Weighted Anderson clusters for the spin-(3/2, 1) Heisenberg comb with biquadratic exchange

Each cell n ∈ ℤ has spins aₙ and bₙ of lengths 3/2 and 1 (ħ = 1), and

H = Σₙ [−aₙ·aₙ₊₁ + 0.5 [aₙ·bₙ + (aₙ·aₙ₊₁)²] − 0.25 (aₙ·bₙ)²].

Bound the ground-state energy per cell, e, by sharing each coupling among its copies in a finite cluster, equally and then optimally.

Gaps come from the printed, rounded bounds.

If the translates of K add up to H, then e is at least K's lowest level. All bounds are verified and rounded outwards. On the consecutive sites a₁, b₁, a₂, equal shares give

K = −a₁·a₂ + (1/2) [a₁·b₁ + (a₁·a₂)²] − (1/4) (a₁·b₁)².

For total spin 2, with a₁ + b₁ of length ½, 3/2 or 5/2, the matrix is [[−65/32, 13√10/40, 3√35/20], [13√10/40, 293/160, 27√14/40], [3√35/20, 27√14/40, 747/160]]. The sectors of K begin at 5.78125 for total spin 0 (1 multiplet), −0.725 for 1 (3), −2.2993 for 2 (3), (12 − 3√65)/32 ≈ −0.381 for 3 (2) and 0.46875 for 4 (1). So e ≥ −2.300.

On the consecutive sites a₁, b₁, a₂, b₂, a₃ (written a₁…a₃), equal shares give

K = −(1/2) (a₁·a₂ + a₂·a₃) + (1/4) [a₁·b₁ + a₂·b₂ + (a₁·a₂)² + (a₂·a₃)²] − (1/8) [(a₁·b₁)² + (a₂·b₂)²].

The lowest sectors of K begin at −1.121 for total spin ½ (15 multiplets), −1.805 for 3/2 (24), −2.218 for 5/2 (24) and −1.384 for 7/2 (18). So e ≥ −2.218.

The lowest multiplet has ⟨a₁·a₂⟩ = 1.66 and ⟨a₂·a₃⟩ = 1.90; ⟨a₁·b₁⟩ = −2.42 and ⟨a₂·b₂⟩ = −2.33; ⟨(a₁·a₂)²⟩ = 4.29 and ⟨(a₂·a₃)²⟩ = 4.56; ⟨(a₁·b₁)²⟩ = 6.00 and ⟨(a₂·b₂)²⟩ = 5.69. To first order, moving part of a positive coupling to a copy with a higher mean, or of a negative coupling to a copy with a lower mean, raises the level, though the joint optimum need not follow this for every copy. Optimizing and rounding gives

K = −0.65 a₁·a₂ − 0.35 a₂·a₃ − 0.1 a₁·b₁ + 0.6 a₂·b₂ + 0.3 (a₁·a₂)² + 0.2 (a₂·a₃)² − 0.2 (a₁·b₁)² − 0.05 (a₂·b₂)².

The lowest sectors of K begin at −1.873 for total spin 3/2, −2.2004 for 5/2, −1.761 for 7/2 and −1.928 for 9/2. So e ≥ −2.201. This cluster's −2.199 in the table below uses the shares before rounding.

Matrix-product states of bond dimension χ give e ≤ −1.921 (χ = 2), −2.101 (χ = 4), −2.117 (χ = 8) and −2.120 (χ = 16 to 48). For 7 of the 11 clusters tried, picked by their results, the table has the lower bound with equal shares, that level's total spin, and the bound with optimized shares. A gap is the distance to −2.120 as a fraction of that bound's depth below the infinite-temperature energy of 1.71875.

cluster | spins | states | equal shares | total spin | gap | optimized | gap | time
a₁b₁a₂ | 3 | 48 | −2.300 | 2 | 4.7% | −2.300 | 4.7% | 0.01 s
a₁…b₂ | 4 | 144 | −2.231 | 1 | 2.9% | −2.231 | 2.9% | 0.02 s
a₁…a₃ | 5 | 576 | −2.218 | 5/2 | 2.6% | −2.199 | 2.1% | 0.09 s
a₁…b₃ | 6 | 1728 | −2.188 | 3/2 | 1.8% | −2.170 | 1.3% | 0.3 s
a₁…a₄ | 7 | 6912 | −2.187 | 3 | 1.7% | −2.163 | 1.1% | 1 s
a₁…b₄ | 8 | 20736 | −2.170 | 2 | 1.3% | −2.149 | 0.76% | 5 s
b₁…a₅ | 8 | 20736 | −2.187 | degenerate | 1.7% | −2.163 | 1.1% | 5 s

So −2.149 ≤ e ≤ −2.120. The lower bound comes from the row a₁…b₄, whose shares are listed below. On a₁…b₃ optimizing gains 0.018. With the rest kept equal, reweighting aₙ·aₙ₊₁ alone recovers under 0.1% of the unrounded gain; aₙ·bₙ alone, 98%; (aₙ·aₙ₊₁)² alone, under 0.1%; (aₙ·bₙ)² alone, 92% (separate gains need not add up).

On a₁…b₄, the rounded shares below, listed from left to right, prove e ≥ −2.149. At the optimum, some state of the lowest level gives all copies of a term one mean. The means are uncertified.

term | copies' means at equal shares | new shares | common mean at the optimum | trial state
aₙ·aₙ₊₁ | 1.74, 1.78, 1.74 | −0.275, −0.449, −0.276 | 1.740 | 1.708
aₙ·bₙ | −2.41, −2.29, −2.29, −2.41 | −0.048, 0.295, 0.301, −0.048 | −2.341 | −2.334
(aₙ·aₙ₊₁)² | 4.37, 4.43, 4.37 | 0.137, 0.225, 0.138 | 4.384 | 4.357
(aₙ·bₙ)² | 5.94, 5.55, 5.55, 5.94 | −0.062, −0.064, −0.062, −0.062 | 5.717 | 5.696

Periodic rings have the uncertified energies per cell −2.1543 for 3 cells (below [−2.149, −2.120]) and −2.1336 for 4 (inside).

With coupling J on (aₙ·bₙ)², the cluster a₁…a₃ has these rounded best shares. The upper bounds use χ ≤ 16.

J | equal-share bound | shares of aₙ·aₙ₊₁ | aₙ·bₙ | (aₙ·aₙ₊₁)² | (aₙ·bₙ)² | e ≥ | e ≤
−0.125 | −1.495 | −0.6, −0.4 | 0, 0.5 | 0.3, 0.2 | −0.1, −0.025 | −1.481 | −1.417
−0.375 | −2.954 | −0.65, −0.35 | −0.2, 0.7 | 0.3, 0.2 | −0.25, −0.125 | −2.931 | −2.839
−0.5 | −3.699 | −0.7, −0.3 | −0.3, 0.8 | 0.3, 0.2 | −0.35, −0.15 | −3.673 | −3.569
−0.75 | −5.204 | −0.7, −0.3 | −0.4, 0.9 | 0.3, 0.2 | −0.5, −0.25 | −5.169 | −5.050